Choosing N-representability conditions beyond P, Q and G: 8 electrons in 7 orbitals of acrylonitrile with its C3–N bond stretched to 2.00 Å

Acrylonitrile (C₃H₃N, SMILES C=CC#N, with its heavy atoms numbered from the left), with its C3–N bond stretched from 1.15 to 2.00 Å. It lies in the xy plane. We keep 8 electrons in 7 localized RHF/6-31G* orbitals, and freeze the other 20. Filled in the mean field: 1 = s(N), 2 = σ(C3–N), 3 = p(N), 4 = πz(C3–N). Empty: 5 = p(C3), 6 = πz*(C3–N), 7 = σ*(C3–N).

H = Σ h_pq E_pq + ½ Σ (pq|rs)(E_pq E_rs − δ_qr E_ps), where E_pq = a_p†a_q + b_p†b_q, and a and b annihilate up and down electrons. Our bounds are for this finite model, defined by these rounded integrals, with h_pq = h_qp, (pq|rs) = (qp|rs) = (rs|pq) and all others zero. Repulsion integrals under 5 were replaced by their mean field. All energies are in millihartree.
h11 = −4149, h22 = −3400, h33 = −3642, h44 = −2929, h55 = −2667, h66 = −3221, h77 = −3659, h12 = −171, h17 = 166, h27 = 293, h35 = 167, h46 = 477
(11|11) = 698, (11|22) = 349, (11|33) = 649, (11|44) = 367, (11|55) = 257, (11|66) = 504, (11|77) = 630, (22|22) = 595, (22|33) = 354, (22|44) = 428, (22|55) = 521, (22|66) = 406, (22|77) = 444, (33|33) = 658, (33|44) = 355, (33|55) = 269, (33|66) = 470, (33|77) = 586, (44|44) = 396, (44|55) = 410, (44|66) = 400, (44|77) = 395, (55|55) = 602, (55|66) = 364, (55|77) = 341, (66|66) = 468, (66|77) = 493, (77|77) = 659
(12|12) = 19, (13|13) = 131, (14|14) = 42, (15|15) = 5, (16|16) = 85, (17|17) = 114, (23|23) = 11, (24|24) = 51, (25|25) = 79, (26|26) = 29, (27|27) = 102, (34|34) = 12, (35|35) = 22, (36|36) = 21, (37|37) = 31, (45|45) = 17, (46|46) = 154, (47|47) = 17, (56|56) = 12, (57|57) = 17, (67|67) = 27
(11|17) = 22, (11|27) = −130, (11|35) = −76, (11|46) = −187, (22|12) = 19, (22|17) = −62, (22|27) = 89, (22|35) = 26, (22|46) = 72, (33|12) = 10, (33|17) = −12, (33|27) = −110, (33|35) = −74, (33|46) = −157, (44|12) = 8, (44|17) = −32, (44|27) = 26, (44|46) = 26, (55|17) = −42, (55|27) = 112, (55|35) = 47, (55|46) = 122, (66|12) = 6, (66|17) = −20, (66|27) = −30, (66|35) = −27, (66|46) = −63, (77|12) = 17, (77|17) = −32, (77|27) = −94, (77|35) = −50, (77|46) = −120
(12|17) = −44, (12|27) = −7, (13|15) = −25, (13|23) = 9, (13|25) = 10, (13|37) = −13, (14|16) = −59, (14|24) = 7, (14|47) = −6, (14|67) = 6, (15|25) = −6, (16|24) = −12, (16|47) = 5, (16|67) = −9, (17|27) = −5, (17|35) = −8, (17|46) = −13, (23|25) = 17, (23|37) = −13, (23|57) = 9, (24|26) = 32, (24|47) = 11, (24|67) = 24, (25|57) = 33, (26|47) = 18, (26|67) = 6, (27|35) = 38, (27|46) = 102, (34|36) = −15, (34|56) = 5, (35|46) = 47, (45|56) = 13, (47|67) = −8

How cheaply can we bound the energy E of the lowest singlet to within 7? The variational 2-RDM (two-electron reduced density matrix) lower bound, or bootstrap, is a semidefinite program. Its unknowns are the one- and two-body moments (expectation values), and it minimizes ⟨H⟩ under conditions that the true state meets. The moments that it finds, the minimizer, need not be those of any state. They can be taken real, and averaged over spin rotations and the changes of orbitals' signs that leave H unchanged. We start with the sum rules ⟨N⟩ = 8, ⟨E_pq N⟩ = 8⟨E_pq⟩ and ⟨S²⟩ = 0, and with ⟨O†O⟩ ≥ 0 for every O that removes two electrons (the P condition), adds two (Q) or moves one (G). At each step we try further conditions, going on to larger ones, up to a limit, if none gains much. We shortlist them by their results, and from that list keep the cheapest that meets the target, or else the cheapest that gains at least half as much as the best.

For orbital 1, say, α1 = a1†a1, β1 = b1†b1, α1′ = 1 − α1, n1 = E11, m1 = 2 − n1, S1 is its spin, and z1, s1 and d1 project on zero, single and double occupation. A configuration lists the number of electrons in each orbital. The upper bound comes from a truncated configuration-interaction (CI) trial state, here multireference CISD (up to two electrons moved from 2222000, 2212100 or 2211110), at −16601.16. Its main configurations, with their weights rounded down, are 2222000 35.2%, 2212100 26.4%, 2211110 15.1%, 2112101 8.8%, 2111111 3.0%, 2220020 2.5%. We build several such states with the help of full CI, which is affordable here, and pick one with a small error. Full CI also guides the search, by showing how much is left to gain. Numbers are computed in floating point unless they are called proved. Proved bounds are rounded outwards. Unproved energies and gains can be off by 1 in their last digit, as we round them so that they add up. Working uses the printed numbers, an expectation value given without working uses the unrounded moments, and a 0 may be a small number rounded.

Step 1. P, Q and G give −16631.91, which leaves a gap of 30.75. We show a few of the moments, rounded, in units of 10⁻⁴. We mostly pick ones that differ a lot from the trial state's, or that a test below depends on.
moment | meaning | trial state | minimizer
z2 | σ(C3–N) empty | 131 | 353
m2m3 | holes in σ(C3–N) times holes in p(N) | 1597 | 1827
m2n7 | holes in σ(C3–N) times electrons in σ*(C3–N) | 1960 | 2396
S2·S5 | spin correlation of σ(C3–N) and p(C3) | 339 | 335
S2·S6 | spin correlation of σ(C3–N) and πz*(C3–N) | −149 | 10
E64 | an electron from πz(C3–N) to πz*(C3–N) | −3322 | −3307
E32² | a pair from σ(C3–N) to p(N) | 77 | 294
Against the trial state, the minimizer changes the terms of H that move no electrons by +16.5. Among the others, it saves most on moving an electron from πz(C3–N) to πz*(C3–N) (−24.0), then two electrons from σ(C3–N) and πz(C3–N) to πz*(C3–N) and σ*(C3–N) (−19.2).

To find the numbered tests, we scan thousands of simple inequalities at the minimizer, and pick a few that it breaks, favouring short ones with a large estimated gain. For contrast, we sometimes add one that it meets.

(1) An orbital that is empty or doubly occupied acts as a spin ½ (Anderson's pseudospin), which adding a pair flips. W = ¼[(n2 − 1)(n3 − 1) + (E23² + E32²)] is a product of the pseudospins of σ(C3–N) and p(N). It is ¼ or −¾ if neither is singly occupied, and otherwise 0. So W ≤ ¼(1 − s3).
⟨¼(1 − s3) − W⟩ = ⟨¼ m2 + ½ z3 − ¼ m2m3 − ½ E32²⟩ = ¼(1864) + ½(151) − ¼(1827) − ½(294) ≈ −62, which is impossible. The trial state gives 48. Mixing in 62/110 ≈ 56% of the trial state would repair it, so alone it can close at most that much of the gap.

(2) The spin of p(C3) can couple to σ(C3–N) only while that holds one electron, and S2·S5 is −¾ in a singlet and ¼ in a triplet. So S2·S5 ≤ ¼ s2.
⟨¼ s2 − S2·S5⟩ = ¼(1158) − 335 = −45.5, which is impossible. The trial state gives 56. So alone it can close at most 45.5/101.5 ≈ 45% of the gap.

(3) Let T = S1 + S2 + S7, the spin of s(N), σ(C3–N) and σ*(C3–N), and X = s7 − s1 − s2. If just 7 is singly occupied, X = 1 and a spin is left over, so T² ≥ ¾. Otherwise X ≤ 0. So T² ≥ ¾X.
⟨T² − ¾X⟩ = ⟨(3/2) s1 + (3/2) s2 + 2 S1·S2 + 2 S1·S7 + 2 S2·S7⟩ = (3/2)(39) + (3/2)(1158) + 2(−28) + 2(−25) + 2(−652) = 385.5, so it holds. The trial state gives 915.

Erdahl's T1 condition is ⟨O†O + OO†⟩ ≥ 0 for any sum O of products of three annihilators. The three-body terms cancel.
(4) This tests the amplitude for moving a pair from p(C3) to σ*(C3–N) with the T1 operators u = a2a7b7, v = a2a5b5 and w = a2a4b6, writing (u,v) for ⟨u†v + vu†⟩.
(u,u) = ⟨α2α7β7 + α2′α7′β7′⟩ = ⟨½ m2 + d7 − ½ m2n7⟩ = ½(1864) + 310 − ½(2396) = 44
(v,v) = ⟨α2α5β5 + α2′α5′β5′⟩ = ⟨½ m2 + d5 − ½ m2n5⟩ = ½(1864) + 204 − ½(2065) = 103.5
(w,w) = ⟨α2α4β6 + α2′α4′β6′⟩ = ⟨½ n6 + ¼ m2m4 − ¼ m2n6 − ¼ m4n6 + ⅓ S2·S4 − ⅓ S2·S6 − ⅓ S4·S6⟩ = ½(3713) + ¼(1208) − ¼(1287) − ¼(4816) + ⅓(−84) − ⅓(10) − ⅓(−1242) ≈ 1015
(u,v) = ⟨a7†b7†b5a5⟩ = ⟨½ E75²⟩ = ½(322) = 161
(u,w) = ⟨a7†b7†b6a4⟩ = ⟨½ E74E76⟩ = ½(372) = 186
(v,w) = ⟨a5†b5†b6a4⟩ = ⟨½ E54E56⟩ = ½(−46) = −23
For O = 4u − 3v − w, (O,O) = 16(44) + 9(103.5) + 1015 − 24(161) − 8(186) + 6(−23) = −2839.5, which is impossible. The trial state gives 2013.

T2 is like T1, but for products of a creator followed by two annihilators. Braces limit O to some orbitals. Three sets in braces give the orbitals for each of O's three factors. Doublet or quartet limits O to that spin. We can ask that a few orbitals have a positive reduced density matrix, with only the electron numbers and spins that the other orbitals can complete. Its higher moments are new unknowns, shared with any other condition on those orbitals.
A condition's cost is its number of Lagrange multipliers: one for an equation or inequality, and r(r + 1)/2 for each spin block with r rows, which makes 3724 for P, Q and G. Its least eigenvalue is that of its matrix at the current minimizer, in the moments' units, with a row for each distinct product of operators. Its gain is the rise in the bound when we add it and solve again. A density matrix has a row for each allowed state. Higher moments are chosen to make the least eigenvalue as large as possible, even where kept conditions share them.
To search for good orbitals for a type of condition, we estimate the gains of many choices, solve with up to three of the most promising, and list the best. Other candidates may just take the orbitals of a numbered test. In all we solve with 45 conditions, and list 12. From a long list like this one we also drop some at random, but never the best of all.
condition | cost | least eigenvalue | gain
(2) alone | 1 | – | 0.13
(1) alone | 1 | – | 0.09
(4) with any coefficients | 6 | −113 | 0.45
density matrix of {2,3} | 15 | −31 | 0.09
density matrix of {2,5} | 15 | −23 | 0.13
T1 on {2}{4,5,7}{5,6,7} | 126 | −116 | 0.51
doublet T2 on {4,6}†{2,7}{3,5} | 136 | −231 | 1.45
density matrices of {1,2,5}, {1,2,7}, {2,4,6} and {2,5,7} | 420 | −10 | 2.86
T1 on {1,2,3,5,7} | 875 | −206 | 2.29
T1 on {2,3,4,5,6,7} | 2695 | −210 | 5.33
T2 on {2,3,4,6,7}†{2,3,5,7}{2,3,5,7} | 3705 | −231 | 3.10
doublet T2 on {2,3,4,5,6,7}†{2,3,5}{2,3,5,7} | 4095 | −231 | 2.94
We keep the density matrices of {1,2,5}, {1,2,7}, {2,4,6} and {2,5,7}, and the gap falls to 27.89.

Step 2. The unit is now 10⁻³.
moment | meaning | trial state | minimizer
S2·S6 | spin correlation of σ(C3–N) and πz*(C3–N) | −15 | 1
S4·S6 | spin correlation of πz(C3–N) and πz*(C3–N) | −105 | −133
S4·S7 | spin correlation of πz(C3–N) and σ*(C3–N) | −15 | −2
E64 | an electron from πz(C3–N) to πz*(C3–N) | −332 | −335
E72E64 | electrons from σ(C3–N) to σ*(C3–N) and from πz(C3–N) to πz*(C3–N) | −142 | −226

T2′ extends T2 by letting each of its two squares add its own single annihilators, on any of the same orbitals, to O. A triangle inequality says that the probabilities of an occupation pattern on three spin orbitals and of its opposite have a nonnegative sum.
We solve with 8 conditions, and list 6.
condition | cost | least eigenvalue | gain
all triangle inequalities | 728 | 1.3 | 0.00
density matrix of {2,3,5,7} | 902 | −0.38 | 2.16
density matrices of {2,3,5,7} and {3,4,5,6} | 1804 | −0.63 | 3.52
T2′ on {2,5,6,7}†{2,3}{2,3,4,5,7} | 3332 | −14 | 1.53
all of T1 | 6958 | −18 | 5.78
T2′ on {2,3,5,6,7}†{2,3,4}{3,5,6,7} | 9668 | −33 | 4.29
We keep the density matrices of {2,3,5,7} and {3,4,5,6}, and the gap falls to 24.37.

Step 3.
moment | meaning | trial state | minimizer
S2·S6 | spin correlation of σ(C3–N) and πz*(C3–N) | −15 | 2
S4·S6 | spin correlation of πz(C3–N) and πz*(C3–N) | −105 | −128
S4·S7 | spin correlation of πz(C3–N) and σ*(C3–N) | −15 | −1
E64 | an electron from πz(C3–N) to πz*(C3–N) | −332 | −342
E72E64 | electrons from σ(C3–N) to σ*(C3–N) and from πz(C3–N) to πz*(C3–N) | −142 | −215

We solve with 7 conditions, and list 6.
condition | cost | least eigenvalue | gain
density matrices of all pairs | 315 | 0.06 | 0.00
all triangle inequalities | 728 | 1.2 | 0.00
density matrix of {2,4,5,6} | 902 | −0.35 | 4.06
all of T1 | 6958 | −12 | 2.87
doublet T2 on {2,3,4,5,6,7}†{2,3,4,6}{3,4,6,7} | 9591 | −16 | 2.57
T2 on {2,3,4,6}†{2,3,4,6}{2,3,4,5,6,7} | 9852 | −13 | 2.39
We keep the density matrix of {2,4,5,6}, and the gap falls to 20.31.

Step 4.
moment | meaning | trial state | minimizer
n6 | electrons in πz*(C3–N) | 327 | 352
S4·S6 | spin correlation of πz(C3–N) and πz*(C3–N) | −105 | −119
S4·S7 | spin correlation of πz(C3–N) and σ*(C3–N) | −15 | −6
E64 | an electron from πz(C3–N) to πz*(C3–N) | −332 | −345
E72E64 | electrons from σ(C3–N) to σ*(C3–N) and from πz(C3–N) to πz*(C3–N) | −142 | −195
Against the trial state, the minimizer changes the terms of H that move no electrons by +24.1. Among the others, it saves most on moving an electron from πz(C3–N) to πz*(C3–N) (−19.1), then two electrons from σ(C3–N) and πz(C3–N) to πz*(C3–N) and σ*(C3–N) (−9.7), then two electrons from p(N) and πz(C3–N) to p(C3) and πz*(C3–N) (−6.5).

We solve with 8 conditions, and list 7.
condition | cost | least eigenvalue | gain
density matrices of all pairs | 315 | 0.07 | 0.00
all triangle inequalities | 728 | 1.2 | 0.00
density matrix of {2,4,6,7} | 902 | −0.36 | 2.45
doublet T2 on {2,4,6,7} | 2080 | −15 | 0.65
all of T1 | 6958 | −11 | 2.14
T2′ on {2,4,5,6}†{2,5,7}{2,3,4,5,6,7} | 8436 | −12 | 1.73
T2′ on {2,3,4,5,6,7}†{4,5,6,7}{2,3,4,5,6,7} | 24480 | −23 | 4.86
We keep the density matrix of {2,4,6,7}, and the gap falls to 17.86.

Step 5. The unit is now 10⁻⁴.
moment | meaning | trial state | minimizer
n6 | electrons in πz*(C3–N) | 3267 | 3573
z1 | s(N) empty | 34 | 80
S1·S3 | spin correlation of s(N) and p(N) | −4 | 16
S4·S6 | spin correlation of πz(C3–N) and πz*(C3–N) | −1049 | −1210
E64 | an electron from πz(C3–N) to πz*(C3–N) | −3322 | −3467

(5) This tests the amplitude for moving two electrons from σ(C3–N) and p(N) to s(N) and p(C3) with the T2′ operators u = a1E13, v = m1a3, w = E25a1 and x = E52a1.
(u,u) = ⟨m1 − z1 − 2 S1·S3⟩ = 110
(v,v) = ⟨m1 + 2 z1⟩ = 382
(w,w) = ⟨m1 − ½ m1m2 − ½ m1n5 + ½ m2n5 − 2 S2·S5⟩ = 369
(x,x) = ⟨2 − m1 − m2 − n5 + ½ m1m2 + ½ m1n5 + ½ m2n5 − 2 S2·S5⟩ = 12223
(u,v) = ⟨½ m1 + z1⟩ = 191
(u,w) = ⟨E52E13⟩ = −101
(u,x) = ⟨E31E52⟩ = −376
(v,w) = ⟨½ E52E13⟩ = −51
(v,x) = ⟨½ E31E52⟩ = −188
(w,x) = ⟨E52²⟩ = −794
For O = 20u − 9v + 6w + x, (O,O) = 400(110) + 81(382) + 36(369) + 12223 − 360(191) + 240(−101) + 40(−376) − 108(−51) − 18(−188) + 12(−794) = −8227, which is impossible. The trial state gives 21426.

condition | cost | least eigenvalue | gain
density matrices of all pairs | 315 | −0.20 | 0.00
T2′ on {1,2,5}†{1}{2,3,5} | 396 | −19 | 0.09
density matrices of {1,2,3}, {1,2,4}, {1,2,6} and {1,3,7} | 420 | −1.7 | 0.13
T2 on {1,2,3,5}†{1,2}{1,3,5} | 1200 | −31 | 0.27
all of T1 | 6958 | −48 | 1.02
T2′ on {1,2,4,5,6,7}†{1,2,3,7}{1,2,4,5,7} | 23670 | −113 | 2.21
T2′ on {2,3,4,5,6,7} | 30201 | −190 | 3.60
all of T2 | 69874 | −136 | 7.37
all of T2′ | 74781 | −229 | 7.37
We keep all of T2, and the gap falls to 10.49.

We stop here, as the conditions have grown too costly.

These five additions cost 73902, and fall short of the target. Leaving out each addition in turn would lose 0.02, 0.74, 0.69, 0.48 and 7.37. For comparison, P, Q and G would leave 22.84 with all of T1 at a cost of 6958, or 11.84 with all of T2′ at a cost of 74781.

For the conditions that we kept, the Lagrange multipliers write H as a constant plus terms with nonnegative expectation values (a sum-of-squares certificate, too long to print). Rounding them and the trial state, checking in exact arithmetic and rounding the result outwards proves −16611.66 ≤ E ≤ −16601.16.
Evaluating the certificate in the trial state shows where the remaining gap is, rounded so as to add up: 0.09 in P, 1.00 in Q, 1.24 in G, 0.06 in the density matrices of {1,2,5}, {1,2,7}, {2,4,6} and {2,5,7}, 0.76 in the density matrices of {2,3,5,7} and {3,4,5,6}, 0.34 in the density matrix of {2,4,5,6}, 0.22 in the density matrix of {2,4,6,7} and 6.78 in all of T2. Full CI gives −16607.12, so 5.96 of the gap is the trial state's own error.